Band bottom of a body-centred tetragonal array of quantum dots with space group I4̄c2

A particle in the infinite continuum has H = −∇²/(4π²) + V. The cell is spanned by perpendicular vectors of lengths 1, 1 and 0.8, with the extra translation (1/2, 1/2, 1/2). With centres in fractional coordinates, V = −30 in balls of radius 0.08 centred at (0.1, 0.2, 0.9), (0.1, 0.8, 0.4), (0.2, 0.1, 0.6), (0.2, 0.9, 0.1), (0.3, 0.4, 0.1), (0.3, 0.6, 0.6), (0.4, 0.3, 0.4) and (0.4, 0.7, 0.9); and V = 0 elsewhere. Bound its least energy E₀.

Bounds are rounded outwards (lower ones down, upper ones up), and each term in a sum's upper bound is rounded up. Percentage widths come from the printed numbers.

The balls fill f = 16×(4π/3)×0.08³/0.8 ≈ 0.042893 of the cell. So ⟨V⟩ ≈ −1.2868, its variance is σ² ≈ 36.95, and −30 ≤ E₀ ≤ −1.28. Wave vectors are listed in the reciprocal basis, so exp(2πi G·r) is periodic for integers G = (h, j, l) with h + j + l even, and |G|² = h² + j² + 1.5625l². The ground state is periodic, and every wave but the constant has kinetic energy t = |G|² ≥ 2. Temple's bound fails, since 2 − 30 doesn't exceed ⟨V⟩. Capping all those t at 2 lowers H to 2 + V minus 2 times the projector on the constant. So E is a lower bound if 2 + V − E is positive, with harmonic mean at least 2. At E = −28.1 that mean is 1/(0.042893/0.1 + 0.957107/30.1) ≈ 2.170.

The Fourier coefficients are V(G) = V f F S, where F = 3(sin x − x cos x)/x³ at x = 2π|G| × radius, and S is the mean of exp(−2πi G·r) over the centres. Let w sum |V(G)|² over a set of equivalent G, so that by Parseval the w total σ². Among the first shells, it vanishes for (1, 0, 1). Off the constant, H ≥ t − 30, so by the Schur complement any E below −28 with Σ w/(t − 30 − E) ≤ ⟨V⟩ − E is a lower bound. Try E = −28.02, with F and w calculated from unrounded values:

G | count | t | x | F | S | w | w/(t − 1.98) ≤
(1, 1, 0) | 4 | 2 | 0.71 | 0.950 | 0.25 | 0.3739 | 18.695
(2, 0, 0) | 4 | 4 | 1.01 | 0.903 | −0.25 | 0.337 | 0.167
(0, 0, 2) | 2 | 6.25 | 1.26 | 0.851 | 0.309 | 0.229 | 0.054
(2, 1, 1) | 16 | 6.5625 | 1.29 | 0.844 | −0.226 − 0.367i | 3.510 | 0.766
(2, 2, 0) | 4 | 8 | 1.42 | 0.812 | −0.25 | 0.273 | 0.046
(1, 1, 2) | 8 | 8.25 | 1.44 | 0.806 | 0.077 | 0.0514 | 0.009
(3, 1, 0) | 8 | 10 | 1.59 | 0.769 | −0.375 | 1.10 | 0.138

The remaining 31.076, or 84% of σ², has t ≥ 10.25 and adds at most 3.758. The total, 23.633, is under ⟨V⟩ − E ≥ 26.733, so E₀ ≥ −28.02, which beats −28.1.

In real space, cut out a ball of radius 0.139 around each dot, with a free (Neumann) wall, which can only lower the energy. These don't overlap, and H ≥ 0 between them. At E = −12.2 the radial solution sin(qr)/r has q ≈ 26.51, no node, and u′/u ≈ −28.75 at r = 0.08. The outer solution, with decay rate 21.946 and no slope at the wall, has the lower value −28.78 there. Joined, they make a positive u with Hu ≥ Eu, so E₀ ≥ −12.2, which is better than −28.02.

Now keep all waves below t = Λ, and write [g] for a function's matrix in them. Schur's bound subtracts ([V²] − [V]²)/(Λ − 30 − E) from [V]. Capping the kinetic energy at Λ replaces [V] by [1/(Λ + V − E)]⁻¹ − Λ + E, since a positive g is at least [1/g]⁻¹. Either way, E is a lower bound if t plus that matrix has no eigenvalue below E.

waves | Λ | Ritz (upper) | Schur | capped | width/(⟨V⟩ − E₀) | time
1 | 2 | −1.28 | −29.32 | −28.10 | 290% | 6 ms
17 | 6.25 | −1.48 | −27.22 | −24.19 | 245% | 12 ms
47 | 10 | −2.38 | −26.74 | −21.24 | 204% | 22 ms
167 | 22.25 | −6.33 | −21.30 | −15.00 | 94% | 0.3 s
369 | 38.6 | −8.88 | −15.36 | −12.38 | 38% | 1.4 s
995 | 72 | −10.55 | −11.65 | −11.36 | 8.7% | 14 s

So −11.36 ≤ E₀ ≤ −10.55. The table's percentages take ⟨V⟩ − E₀ as 9.2632. From 167 waves on, the width falls about as Λ^−2.0. The Ritz state has kinetic energy 11, and 72% of its weight in the balls, which fill 4.3%.

Second-order perturbation theory has Σw/t ≈ 0.187 + 0.084 + 0.037 + 0.535 + 0.034 + 0.006 + 0.110, plus at most 3.032. Its energy, in [−5.32, −2.27], is provably too high.

At other strengths:

V scaled by | ⟨V⟩ | capped, one wave | E₀ from 369 waves
−1 | 1.29 | 0.08 | [0.441, 0.494]
0.25 | −0.32 | −5.62 | [−0.562, −0.508]
1 | −1.29 | −28.10 | [−12.38, −8.88]
4 | −5.15 | −118.09 | [−99, −73]